Two-electron density-matrix bounds for AlF₂⁺ with Al–F at 1.9 Å, (16e, 12o)

The model geometry is linear, with these bond lengths in Å: each Al–F 1.61. From there Al–F1 and Al–F2 are set to 1.9 Å, the pieces moving rigidly. H is the Coulomb Hamiltonian of 16 electrons in the 12 natural orbitals of a ¹Ag CASSCF/cc-pVDZ solution, with 7 inner orbitals (3 ag, 2 b₁u, 1 b₂u, 1 b₃u) kept full. This finite model is defined by its integrals in double precision, and its lower bounds say nothing about the continuum.

Orbitals (D2h labels; main atomic weights; outer means beyond the valence shells):
1 (b₁u): mainly s (σ); F 2s 92%
2 (ag): mainly s (σ); F 2s 97%
3 (b₂u), 4 (b₃u): π(Al–F); F 2p 94%
5 (b₂g), 6 (b₃g): nonbonding π; F 2p 100%
7 (ag): σ(Al–F); F 2p 73%, Al 3s 26%
8 (b₁u): σ(Al–F); F 2p 86%, Al 3p 13%
9 (ag): σ*(Al–F); Al 3s 58%, F 2p 23%, non-valence 17%
10 (b₁u): partly outer σ
11 (b₂u), 12 (b₃u): partly outer F pπ

The determinant Φ with occupations |222222220000⟩ lies at −440.5063 hartree. E is H's lowest singlet eigenvalue, in millihartree (mEh) from there, and −E will be called the correlation energy. How closely does each positivity condition bound E, and what does it forbid?

Energy bounds are rounded outwards (lower ones down, upper ones up). The gaps and percentages that follow come from the printed numbers, and are rounded down where marked ≥.

⟨H⟩ is linear in the one- and two-electron density matrices (the moments), so its minimum under conditions that every state obeys is a lower bound, here certified in interval arithmetic. The minimizing moments are called the optimum. With annihilators a, occupations n = a†a and their total N, ⟨B†B⟩ ≥ 0 for any linear combination B of monomials aa (D), a†a† (Q) or a†a (G). For aaa (T1) or a†aa (T2), the three-electron terms cancel in ⟨B†B + BB†⟩ ≥ 0. The moments are spin-invariant, and obey the sum rules ⟨X(N − 16)⟩ = ⟨XS_z⟩ = 0 for X = 1 or a†a. So the 16 electrons form 36 singlet and 84 triplet pairs, and the 8 holes 10 and 18. The 858 distinct moments fill blocks of these sizes.
operators | Ag | B₁g | B₂g | B₃g | Au | B₁u | B₂u | B₃u
D, Q, spin 0 | 20 | 5 | 9 | 9 | 4 | 13 | 9 | 9
D, Q, spin 1 | 8 | 5 | 9 | 9 | 4 | 13 | 9 | 9
G, spin 0 | 28 | 10 | 18 | 18 | 8 | 26 | 18 | 18
G, spin 1 | 28 | 10 | 18 | 18 | 8 | 26 | 18 | 18
T1, spin 1/2 | 89 | 54 | 71 | 71 | 54 | 89 | 72 | 72
T1, spin 3/2 | 28 | 27 | 30 | 30 | 27 | 28 | 25 | 25
T2, spin 1/2 | 270 | 162 | 214 | 214 | 162 | 270 | 218 | 218
T2, spin 3/2 | 117 | 81 | 101 | 101 | 81 | 117 | 97 | 97

H couples Φ by V = 196 mEh to a function with occupations |222222111100⟩ that lies Δ = 2149 above it, so those two alone reach about Δ/2 − √(V² + Δ²/4) = −18. Full CI (9,189 ¹Ag functions) gives a state Ψ with the leading weights |222222220000⟩ 0.939, |222222111100⟩ 0.012, |222222202000⟩ 0.0074, |222222022000⟩ 0.0053, |222221211010⟩ 0.0044, |222212211001⟩ 0.0044 and occupations 1.999, 1.999, 1.991, 1.991, 1.989, 1.989, 1.963, 1.954, 0.057, 0.029, 0.020, 0.020. Ψ proves E ≤ −135.278 and is numerically exact, so a lower bound's gap to that is its own slack. Among cheaper upper bounds, CISD (95 functions) gives −126.0, CISDT (555 functions) gives −130.4 and CISDTQ (2,199 functions) gives −134.95.

In the ladder, Pauli caps each spin orbital at one electron. An eigenvalue is the least value of a condition's mean square over B with coefficients of norm 1, and the last column has those below −10⁻⁵ of the next two conditions, at each optimum.
conditions | E ≥ | gap | gap over −E | seconds | eigenvalues
D | −48405 | 48269.722 | 35682% | 0.7 | Q −7.0, G −56
D+Pauli | −39912 | 39776.722 | 29404% | 0.6 | Q −1.0, G −14
DQ | −1999 | 1863.722 | 1378% | 0.8 | G −2.9, T1 −0.50
DG | −177.8 | 42.522 | 31% | 0.9 | Q −0.039, T1 −0.034
DQG | −151.30 | 16.022 | 12% | 1.1 | T1 −0.0037, T2 −0.0082
DQG+T1 | −146.41 | 11.132 | 8.2% | 2.4 | T2 −0.0065
DQG+T2 | −135.802 | 0.524 | 0.39% | 18 | –
DQG+T1+T2 | −135.802 | 0.524 | 0.39% | 22 | –

D alone lets orbital 2 [mainly s (σ)] hold 7.12 electrons, and Pauli closes 18% of the D gap.

The D+Pauli optimum violates Q, for example on orbitals 5, 6 [nonbonding π]. For B = a†₅↑a†₆↓, B†B = (1−n₅↑)(1−n₆↓) = 1 − n₅↑ − n₆↓ + n₅↑n₆↓ has the mean 0.001 in Ψ, but −1.000 in that optimum. In all, Q closes 95% of the D+Pauli gap. Imposing this inequality alone gains next to nothing. All of Q on these 2 orbitals gives E ≥ −39843, or 0.2% of the gain from Q.

The DQ optimum violates G, for example on orbitals 11, 12 [partly outer F pπ]. For B = a†₁₁↑a₁₂↑, B†B = (1−n₁₁↑)n₁₂↑ = n₁₂↑ − n₁₁↑n₁₂↑ has the mean 0.009 in Ψ, but −0.716 in that optimum. In all, G closes 99.1% of the DQ gap. Imposing this inequality alone gives E ≥ −1861, or 7.5% of the gain from G. All of G on these 2 orbitals gives E ≥ −1839, or 8.7% of that gain.

The DG optimum violates Q, for example on orbitals 3, 4 [π(Al–F)] and 5, 6 [nonbonding π]. Take B₁ = a†₄↑a†₅↓ and B₂ = a†₃↑a†₆↓.
rounded mean of | Ψ | DG
B₁†B₁ = (1−n₄↑)(1−n₅↓) = 1 − n₄↑ − n₅↓ + n₄↑n₅↓ | 0.000 | −0.001
B₂†B₂ = (1−n₃↑)(1−n₆↓) = 1 − n₃↑ − n₆↓ + n₃↑n₆↓ | 0.000 | −0.001
B₁†B₂ = a₅↓a₄↑a†₃↑a†₆↓ = a†₃↑a†₆↓a₅↓a₄↑ | 0.000 | 0.008
The last column's −0.001 for B₁ is already impossible, and the cross term makes it worse. For B = B₁ − B₂, ⟨B†B⟩ = −0.001 − 0.001 − 2×0.008 = −0.018, against 0.000 in Ψ. In all, Q closes 62% of the DG gap. Imposing this 2×2 block alone gains next to nothing. All of Q on these 4 orbitals gives E ≥ −175.2, or 9.8% of the gain from Q.

The DQG optimum violates T1, for example on orbitals 8 [σ(Al–F)], 9 [σ*(Al–F)] and 10 [partly outer σ]. For B = a₁₀↑a₉↑a₈↑ (braces are anticommutators), {B†, B} = n₈↑n₉↑n₁₀↑ + (1−n₈↑)(1−n₉↑)(1−n₁₀↑) = 1 − n₈↑ − n₉↑ − n₁₀↑ + n₈↑n₉↑ + n₈↑n₁₀↑ + n₉↑n₁₀↑ has the rounded mean 0.000 in Ψ, but −0.002 in that optimum. In all, T1 closes 31% of the DQG gap. Imposing this inequality alone gives E ≥ −151.13, or 3.5% of the gain from T1. All of T1 on these 3 orbitals gives E ≥ −151.13, or 3.5% of that gain.

The DQG optimum violates T2, for example on orbitals 7, 8 [σ(Al–F)], 9 [σ*(Al–F)] and 10 [partly outer σ]. Take B₁ = a†₈↓a₁₀↑a₇↑ and B₂ = a†₁₀↓a₁₀↑a₉↑.
rounded mean of | Ψ | DQG
{B₁†, B₁} = n₇↑(1−n₈↓)n₁₀↑ + (1−n₇↑)n₈↓(1−n₁₀↑) = n₈↓ − n₇↑n₈↓ + n₇↑n₁₀↑ − n₈↓n₁₀↑ | 0.0106 | 0.0123
{B₂†, B₂} = n₉↑n₁₀↑(1−n₁₀↓) + (1−n₉↑)(1−n₁₀↑)n₁₀↓ | 0.0044 | −0.0004
{B₁†, B₂} = [n₁₀↑ + (1−n₁₀↑)]a†₇↑a†₁₀↓a₉↑a₈↓ = a†₇↑a†₁₀↓a₉↑a₈↓ | 0.0032 | 0.0047
The last column's −0.0004 for B₂ is already impossible, and the cross term makes it worse. For B = B₁ − 2B₂, ⟨B†B + BB†⟩ = 0.0123 − 4×0.0004 − 4×0.0047 = −0.0081, against 0.0154 in Ψ. In all, T2 closes 97% of the DQG gap. Imposing this 2×2 block alone gives E ≥ −151.23, or 0.5% of the gain from T2. All of T2 on these 4 orbitals gives E ≥ −150.75, or 3.5% of that gain.

The DQG+T1 optimum violates T2, for example on orbitals 3, 4 [π(Al–F)], 5, 6 [nonbonding π] and 12 [partly outer F pπ]. Take B₁ = a†₃↓a₁₂↑a₄↑ and B₂ = a†₆↓a₁₂↑a₅↑.
rounded mean of | Ψ | DQG+T1
{B₁†, B₁} = (1−n₃↓)n₄↑n₁₂↑ + n₃↓(1−n₄↑)(1−n₁₂↑) = n₃↓ − n₃↓n₄↑ − n₃↓n₁₂↑ + n₄↑n₁₂↑ | 0.0004 | 0.0007
{B₂†, B₂} = n₅↑(1−n₆↓)n₁₂↑ + (1−n₅↑)n₆↓(1−n₁₂↑) | 0.0004 | 0.0004
{B₁†, B₂} = [n₁₂↑ + (1−n₁₂↑)]a†₄↑a†₆↓a₅↑a₃↓ = a†₄↑a†₆↓a₅↑a₃↓ | 0.0000 | −0.0011
In the last column the cross term's size exceeds the Cauchy–Schwarz limit √(0.0007×0.0004) = 0.0005. For B = B₁ + B₂, ⟨B†B + BB†⟩ = 0.0007 + 0.0004 − 2×0.0011 = −0.0011, against 0.0008 in Ψ. In all, T2 closes 95% of the DQG+T1 gap. Imposing this 2×2 block alone gives E ≥ −146.38, or 0.3% of the gain from T2. All of T2 on these 5 orbitals gives E ≥ −146.14, or 2.5% of that gain.

The optima's moments, here and above, are uncertified. In this selection, n with no arrow counts both spins, and S is an orbital's spin.
rounded mean of | Ψ | DQG+T1+T2 | DQG+T1 | DQG | DQ
n₁ | 1.999 | 1.999 | 1.999 | 1.999 | 1.997
n₂ | 1.999 | 1.999 | 1.999 | 1.999 | 1.995
n₃, n₄ | 1.991 | 1.990 | 1.987 | 1.985 | 1.038
n₅, n₆ | 1.989 | 1.989 | 1.986 | 1.984 | 1.015
n₇ | 1.963 | 1.963 | 1.960 | 1.958 | 1.797
n₈ | 1.954 | 1.953 | 1.949 | 1.947 | 1.714
n₉ | 0.057 | 0.057 | 0.070 | 0.084 | 1.197
n₁₀ | 0.029 | 0.029 | 0.033 | 0.033 | 1.194
n₁₁, n₁₂ | 0.020 | 0.020 | 0.022 | 0.021 | 1.001
a†₉↑a†₉↓a₈↓a₈↑ | −0.085 | −0.086 | −0.098 | −0.104 | −0.154
a†₉↑a†₉↓a₇↓a₇↑ | −0.073 | −0.074 | −0.074 | −0.069 | 0.112
a†₁₀↑a†₁₀↓a₈↓a₈↑ | −0.044 | −0.043 | −0.044 | −0.046 | 0.104
S₉·S₁₀ | −0.010 | −0.010 | −0.010 | −0.009 | 0.295
S₇·S₈ | −0.009 | −0.009 | −0.009 | −0.007 | 0.040

So −135.802 ≤ E ≤ −135.278. CISD provably holds at least 126.0/151.30 ≥ 83.2% of the correlation energy by DQG, and 126.0/135.802 ≥ 92.7% by DQG+T1+T2.